Casimir inequalities for a spin-½ Heisenberg strip with four sites and three squares per cell

Each cell n ∈ ℤ has spins aₙ, bₙ, cₙ and dₙ of length ½ (ħ = 1), and

H = Σₙ [3 (aₙ·bₙ + aₙ·cₙ + aₙ·aₙ₊₁ + bₙ·dₙ + cₙ·dₙ) + 4 dₙ·aₙ₊₁].

Bound the ground-state energy per cell, e, in exact rationals by adding angular momenta.

Bounds and percentage ranges are rounded outwards (lower ends down, upper ends up), but a fraction's decimal after ≈ is rounded to the nearest. The gap and percentages come from the printed bounds.

Averaged over n, let x = ⟨aₙ·bₙ + aₙ·cₙ⟩/2, y = ⟨aₙ·aₙ₊₁⟩, z = ⟨bₙ·dₙ + cₙ·dₙ⟩/2 and u = ⟨dₙ·aₙ₊₁⟩, so that e = 6x + 3y + 6z + 4u. A block here is two groups of spins, with one coupling inside each and one between them. The pairs in a group of total length A add up to [A(A + 1) − Σs(s + 1)]/2, and groups of lengths A ≥ B have a scalar product in [−B(A + 1), AB]. A block's lowest level, averaged over its images under the lattice's symmetries, is a linear inequality on the means, and a linear program combines these.

Single bonds give x ≥ −3/4, y ≥ −3/4, z ≥ −3/4 and u ≥ −3/4, so e ≥ −9/2 − 9/4 − 9/2 − 3 = −57/4 = −14.25.

Blocks of three spins:
- a₁·(b₁ + c₁) ≥ −½×(1 + 1), so x ≥ −1/2 (the last optimum had −3/4).
- a₂·(d₁ + b₂) ≥ −½×(1 + 1), so x + u ≥ −1 (was −3/2).
- a₂·(a₁ + a₃) ≥ −½×(1 + 1), so y ≥ −1/2 (was −3/4).
- d₁·(b₁ + c₁) ≥ −½×(1 + 1), so z ≥ −1/2 (was −3/4).
Then e = 2x + 4(x + u) + 3y + 6z ≥ −1 − 4 − 3/2 − 3 = −19/2 = −9.5. An optimal point is x = −1/2, y = −1/2, z = −1/2, u = −1/2.

Blocks of four spins:
- a₁·(b₁ + c₁ + a₂) ≥ −½×(3/2 + 1), so 2x + y ≥ −5/4 (was −3/2).
- a₂·(a₁ + d₁ + b₂) ≥ −½×(3/2 + 1), so x + y + u ≥ −5/4 (was −3/2).
- a₂·(d₁ + b₂ + c₂) ≥ −½×(3/2 + 1), so 2x + u ≥ −5/4 (was −3/2).
- d₁·(b₁ + c₁ + a₂) ≥ −½×(3/2 + 1), so 2z + u ≥ −5/4 (was −3/2).
Then e = (7/3)(2x + y) + (2/3)(x + y + u) + (1/3)(2x + u) + 3(2z + u) ≥ −35/12 − 5/6 − 5/12 − 15/4 = −95/12 ≈ −7.9167. An optimal point is x = −5/12, y = −5/12, z = −5/12, u = −5/12.

Blocks of five spins:
- a₂·(a₁ + b₂ + c₂ + a₃) ≥ −½×(2 + 1), so x + y ≥ −3/4 (was −5/6).
Then e = 2(x + y) + (2x + y) + (2x + u) + 3(2z + u) ≥ −3/2 − 5/4 − 5/4 − 15/4 = −31/4 = −7.75. An optimal point is x = −1/2, y = −1/4, z = −1/2, u = −1/4. Such blocks of six gain nothing in x, y, z and u alone.

All two-group blocks of up to six among nine consecutive spins (ordered a₁, b₁, c₁, d₁, a₂, …), with 21 unknowns, stay at −31/4.

From above, take products of blocks in which two groups at full length are coupled to their least total spin. The projection theorem gives the moments, and a bond between blocks has their product. Periods of 1 and 2 cells were searched.
- Single spins, repeated every two cells: point a₁, d₁, b₂, c₂ up and b₁, c₁, a₂, d₂ down. Then x = −1/4, y = −1/4, z = −1/4 and u = −1/4, so e ≤ −19/4 = −4.75.
- Pairs: nothing lower was found.
- Up to five spins, repeated every cell: couple a₁ + d₁ (spin 1) with b₁ + c₁ (spin 1) to a singlet, so that, for example, ⟨a₁·b₁⟩ = −1/2. Then x = −1/2, y = 0, z = −1/2 and u = 0, so e ≤ −6.

Numerically, locally translation-invariant density matrices on 11 spins certify e ≥ −7.080 (0.8 s for the best cluster tried), and a matrix-product state of bond dimension 32 certifies e ≤ −6.976 (0.8 s). The gap between the rational bounds −31/4 and −6 is 1.75, about 25% of |e| ≈ 6.976. By the numerical bounds, the rational lower bound's own error is 38 to 45% of that gap.

The matrix-product state has x = −0.4044, y = −0.2230, z = −0.4525 and u = −0.2915 (uncertified). Its excess over −31/4 is the sum of each inequality's slack times its multiplier:

inequality | slack | multiplier | product
x + y ≥ −3/4 | 0.1226 | 2 | 0.2452
2x + y ≥ −5/4 | 0.2182 | 1 | 0.2182
2x + u ≥ −5/4 | 0.1497 | 1 | 0.1497
2z + u ≥ −5/4 | 0.0535 | 3 | 0.1605

These products, from the rounded means, add up to 0.7736.

With coupling J on the u bonds, e = 6x + 3y + 6z + Ju. Other blocks then matter too:
- a₂·(d₁ + b₂ + c₂ + a₃) ≥ −½×(2 + 1), so 2x + y + u ≥ −3/2.

J | optimal x, y, z, u | e ≥
0 to 6 | −1/2, −1/4, −1/2, −1/4 | −27/4 − (1/4)J
6 to 12 | −1/4, −1/4, −1/4, −3/4 | −15/4 − (3/4)J